Two-electron density-matrix bounds for H₃SiSiH₂⁻ with Si1–Si2 at 2.8 Å, (8e, 8o)

The model geometry is Cs, with these bond lengths in Å: Si1–Si2 2.37; Si1–H1, Si1–H2 1.54; Si2–H3 1.52; Si2–H4, Si2–H5 1.52. Angles: H3–Si2–Si1 122°, H4–Si2–Si1 114°, H1–Si1–Si2 91°. Dihedrals: H3–Si2–Si1–H1 −47°, H4–Si2–Si1–H1 75°, H5–Si2–Si1–H1 −169°. From there Si1–Si2 is set to 2.8 Å, the pieces moving rigidly. H is the Coulomb Hamiltonian of 8 electrons in the 8 natural orbitals of a ¹A′ CASSCF/cc-pVDZ solution, with 13 inner orbitals (10 a′, 3 a″) kept full. This finite model is defined by its integrals in double precision, and its lower bounds say nothing about the continuum.

Orbitals (Cs labels; main atomic weights):
1 (a′): σ(Si–H); H1/H2 1s 34%, Si1 3p 31%, H3 1s 14%
2 (a′): σ(Si2–H3); H3 1s 42%, Si2 3p 19%, H1/H2 1s 15%
3 (a″): σ(Si1–H1, Si1–H2); H1/H2 1s 61%, Si1 3p 38%
4 (a′): σ(Si1–Si2); Si2 3p 43%, Si1 3p 35%
5 (a′): σ*(Si1–Si2); Si1 3p 51%, Si2 3s 18%
6 (a′): σ*(Si1–H1, Si1–H2); H1/H2 1s 41%, Si1 3p 30%
7 (a″): σ*(Si1–H1, Si1–H2); Si1 3p 55%, H1/H2 1s 38%
8 (a′): σ*(Si2–H3); Si2 3p 43%, H3 1s 32%, non-valence 10%

The determinant Φ with occupations |22220000⟩ lies at −580.7279 hartree. E is H's lowest singlet eigenvalue, in millihartree (mEh) from there, and −E will be called the correlation energy. How closely does each positivity condition bound E, and what does it forbid?

Energy bounds are rounded outwards (lower ones down, upper ones up). The gaps and percentages that follow come from the printed numbers, and are rounded down where marked ≥.

⟨H⟩ is linear in the one- and two-electron density matrices (the moments), so its minimum under conditions that every state obeys is a lower bound, here certified in interval arithmetic. The minimizing moments are called the optimum. With annihilators a, occupations n = a†a and their total N, ⟨B†B⟩ ≥ 0 for any linear combination B of monomials aa (D), a†a† (Q) or a†a (G). For aaa (T1) or a†aa (T2), the three-electron terms cancel in ⟨B†B + BB†⟩ ≥ 0. The moments are spin-invariant, and obey the sum rules ⟨X(N − 8)⟩ = ⟨XS_z⟩ = 0 for X = 1 or a†a. So the 8 electrons form 10 singlet and 18 triplet pairs, as do the 8 holes. The 616 distinct moments fill blocks of these sizes.
operators | A′ | A″
D, Q, spin 0 | 24 | 12
D, Q, spin 1 | 16 | 12
G, spin 0 | 40 | 24
G, spin 1 | 40 | 24
T1, spin 1/2 | 94 | 74
T1, spin 3/2 | 26 | 30
T2, spin 1/2 | 288 | 224
T2, spin 3/2 | 120 | 104

H couples Φ by V = 79 mEh to a function with occupations |22202000⟩ that lies Δ = 643 above it, so those two alone reach about Δ/2 − √(V² + Δ²/4) = −9.6. Full CI (924 ¹A′ functions) gives a state Ψ with the leading weights |22220000⟩ 0.951, |22202000⟩ 0.014, |12120110⟩ 0.0059, |22020020⟩ 0.0039, |22020200⟩ 0.0028, |20220002⟩ 0.0028 and occupations 1.982, 1.980, 1.976, 1.963, 0.038, 0.023, 0.021, 0.018. Ψ proves E ≤ −54.5393 and is numerically exact, so a lower bound's gap to that is its own slack. Among cheaper upper bounds, CISD (87 functions) gives −52.62, CISDT (299 functions) gives −52.68 and CISDTQ (625 functions) gives −54.514.

In the ladder, Pauli caps each spin orbital at one electron. An eigenvalue is the least value of a condition's mean square over B with coefficients of norm 1, and the last column has those below −10⁻⁵ of the next two conditions, at each optimum.
conditions | E ≥ | gap | gap over −E | seconds | eigenvalues
D | −3196 | 3141.4607 | 5760% | 0.2 | Q −3.0, G −12
D+Pauli | −2236 | 2181.4607 | 4000% | 0.3 | Q −1.0, G −6.0
DQ | −110.8 | 56.2607 | 103% | 0.2 | G −0.35, T1 −0.12
DG | −58.62 | 4.0807 | 7.5% | 0.3 | Q −0.023, T1 −0.019
DQG | −57.45 | 2.9107 | 5.3% | 0.3 | T1 −0.0034, T2 −0.0053
DQG+T1 | −54.968 | 0.4287 | 0.79% | 0.7 | T2 −0.0019
DQG+T2 | −54.5534 | 0.0141 | 0.026% | 4.2 | –
DQG+T1+T2 | −54.5532 | 0.0139 | 0.025% | 5.3 | –

D alone lets orbital 2 [σ(Si2–H3)] hold 3.98 electrons, and Pauli closes 31% of the D gap.

The D+Pauli optimum violates Q, for example on orbital 3 [σ(Si1–H1, Si1–H2)]. For B = a†₃↑a†₃↓, B†B = (1−n₃↑)(1−n₃↓) = 1 − n₃↑ − n₃↓ + n₃↑n₃↓ has the mean 0.007 in Ψ, but −0.926 in that optimum. In all, Q closes 97% of the D+Pauli gap. Imposing this inequality alone gives E ≥ −2011, or 11% of the gain from Q.

The DQ optimum violates G, for example on orbital 4 [σ(Si1–Si2)]. For B = a†₄↑a₄↓, B†B = (1−n₄↑)n₄↓ = n₄↓ − n₄↑n₄↓ has the mean 0.002 in Ψ, but −0.019 in that optimum. In all, G closes 95% of the DQ gap. Imposing this inequality alone gives E ≥ −110.4, or 0.7% of the gain from G.

The DG optimum violates Q, for example on orbitals 1 [σ(Si–H)], 4 [σ(Si1–Si2)] and 5 [σ*(Si1–Si2)]. Take B₁ = a†₅↑a†₅↓, B₂ = a†₄↑a†₄↓ and B₃ = a†₁↑a†₁↓.
rounded mean of | Ψ | DG
B₁†B₁ = (1−n₅↑)(1−n₅↓) = 1 − n₅↑ − n₅↓ + n₅↑n₅↓ | 0.978 | 0.977
B₂†B₂ = (1−n₄↑)(1−n₄↓) = 1 − n₄↑ − n₄↓ + n₄↑n₄↓ | 0.017 | 0.017
B₃†B₃ = (1−n₁↑)(1−n₁↓) = 1 − n₁↑ − n₁↓ + n₁↑n₁↓ | 0.003 | −0.001
B₁†B₂ = a₅↓a₅↑a†₄↑a†₄↓ = a†₄↑a†₄↓a₅↓a₅↑ | −0.121 | −0.123
B₁†B₃ = a₅↓a₅↑a†₁↑a†₁↓ = a†₁↑a†₁↓a₅↓a₅↑ | −0.013 | −0.030
B₂†B₃ = a₄↓a₄↑a†₁↑a†₁↓ = a†₁↑a†₁↓a₄↓a₄↑ | 0.002 | −0.003
The last column's −0.001 for B₃ is already impossible, and the cross terms make it worse. For B = B₁ + 5B₂ + 6B₃, ⟨B†B⟩ = 0.977 + 25×0.017 − 36×0.001 − 10×0.123 − 12×0.030 − 60×0.003 = −0.404, against 0.265 in Ψ. In all, Q closes 29% of the DG gap. Imposing this 3×3 block alone gives E ≥ −58.59, or 2.6% of the gain from Q. All of Q on these 3 orbitals gives E ≥ −58.59, or 2.6% of that gain.

The DQG optimum violates T1, for example on orbitals 3 [σ(Si1–H1, Si1–H2)] and 6, 7 [σ*(Si1–H1, Si1–H2)]. Take B₁ = a₆↓a₆↑a₃↑ and B₂ = a₇↓a₇↑a₃↑ (braces are anticommutators).
rounded mean of | Ψ | DQG
{B₁†, B₁} = n₃↑n₆↑n₆↓ + (1−n₃↑)(1−n₆↑)(1−n₆↓) = 1 − n₃↑ − n₆↑ − n₆↓ + n₃↑n₆↑ + n₃↑n₆↓ + n₆↑n₆↓ | 0.0073 | 0.0086
{B₂†, B₂} = n₃↑n₇↑n₇↓ + (1−n₃↑)(1−n₇↑)(1−n₇↓) | 0.0045 | 0.0038
{B₁†, B₂} = [n₃↑ + (1−n₃↑)]a†₆↑a†₆↓a₇↓a₇↑ = a†₆↑a†₆↓a₇↓a₇↑ | 0.0055 | 0.0067
In the last column the cross term's size exceeds the Cauchy–Schwarz limit √(0.0086×0.0038) = 0.0057. For B = B₁ − 2B₂, ⟨B†B + BB†⟩ = 0.0086 + 4×0.0038 − 4×0.0067 = −0.0030, against 0.0033 in Ψ. In all, T1 closes 85% of the DQG gap. Imposing this 2×2 block alone gives E ≥ −57.42, or 1.2% of the gain from T1. All of T1 on these 3 orbitals gives E ≥ −57.42, or 1.2% of that gain.

The DQG optimum violates T2, for example on orbitals 1 [σ(Si–H)], 2 [σ(Si2–H3)], 3 [σ(Si1–H1, Si1–H2)] and 6, 7 [σ*(Si1–H1, Si1–H2)]. Take B₁ = a†₁↓a₆↑a₃↑, B₂ = a†₂↓a₆↑a₃↑ and B₃ = a†₃↓a₇↑a₃↑.
rounded mean of | Ψ | DQG
{B₁†, B₁} = (1−n₁↓)n₃↑n₆↑ + n₁↓(1−n₃↑)(1−n₆↑) = n₁↓ − n₁↓n₃↑ − n₁↓n₆↑ + n₃↑n₆↑ | 0.0072 | 0.0085
{B₂†, B₂} = (1−n₂↓)n₃↑n₆↑ + n₂↓(1−n₃↑)(1−n₆↑) | 0.0070 | 0.0071
{B₃†, B₃} = n₃↑(1−n₃↓)n₇↑ + (1−n₃↑)n₃↓(1−n₇↑) | 0.0053 | 0.0030
{B₁†, B₂} = −[n₃↑n₆↑ − (1−n₃↑)(1−n₆↑)]a†₂↓a₁↓ = (1 − n₃↑ − n₆↑)a†₂↓a₁↓ | 0.0003 | 0.0012
{B₁†, B₃} = −[n₃↑ + (1−n₃↑)]a†₃↓a†₆↑a₇↑a₁↓ = −a†₃↓a†₆↑a₇↑a₁↓ | −0.0049 | −0.0053
{B₂†, B₃} = −[n₃↑ + (1−n₃↑)]a†₃↓a†₆↑a₇↑a₂↓ = −a†₃↓a†₆↑a₇↑a₂↓ | −0.0033 | −0.0036
For B = B₁ + B₂ + 2B₃, the last column gives ⟨B†B + BB†⟩ = 0.0085 + 0.0071 + 4×0.0030 + 2×0.0012 − 4×0.0053 − 4×0.0036 = −0.0056, against 0.0032 in Ψ. In all, T2 closes 99.5% of the DQG gap. Imposing this 3×3 block alone gives E ≥ −57.39, or 2.1% of the gain from T2. All of T2 on these 5 orbitals gives E ≥ −57.22, or 7.9% of that gain.

T2 closes 97% of the DQG+T1 gap. Its eigenvalue −0.0019 at that optimum belongs to B = 0.33 n₈↑a₂↑ + 0.33 n₈↓a₂↑ − 0.29 n₂↓a₂↑ + 0.27 a†₅↑a₈↑a₂↑ + 0.26 a†₅↓a₈↓a₂↑ + …

The optima's moments, here and above, are uncertified. In this selection, n with no arrow counts both spins, and S is an orbital's spin.
rounded mean of | Ψ | DQG+T1+T2 | DQG+T1 | DQG | DQ
n₁ | 1.982 | 1.982 | 1.982 | 1.979 | 1.887
n₂ | 1.980 | 1.980 | 1.980 | 1.978 | 1.846
n₃ | 1.976 | 1.976 | 1.975 | 1.976 | 1.914
n₄ | 1.963 | 1.963 | 1.962 | 1.961 | 1.894
n₅ | 0.038 | 0.039 | 0.039 | 0.040 | 0.119
n₆ | 0.023 | 0.023 | 0.023 | 0.023 | 0.090
n₇ | 0.021 | 0.021 | 0.021 | 0.024 | 0.086
n₈ | 0.018 | 0.018 | 0.018 | 0.019 | 0.165
a†₅↑a†₅↓a₄↓a₄↑ | −0.121 | −0.121 | −0.121 | −0.121 | −0.229
a†₇↑a†₇↓a₃↓a₃↑ | −0.063 | −0.063 | −0.065 | −0.075 | −0.115
a†₆↑a†₆↓a₃↓a₃↑ | −0.054 | −0.054 | −0.056 | −0.057 | −0.085
S₆·S₇ | −0.007 | −0.007 | −0.007 | −0.005 | −0.011
S₁·S₃ | −0.005 | −0.005 | −0.005 | −0.003 | −0.017

So −54.5532 ≤ E ≤ −54.5393. CISD provably holds at least 52.62/57.45 ≥ 91.5% of the correlation energy by DQG, and 52.62/54.5532 ≥ 96.4% by DQG+T1+T2.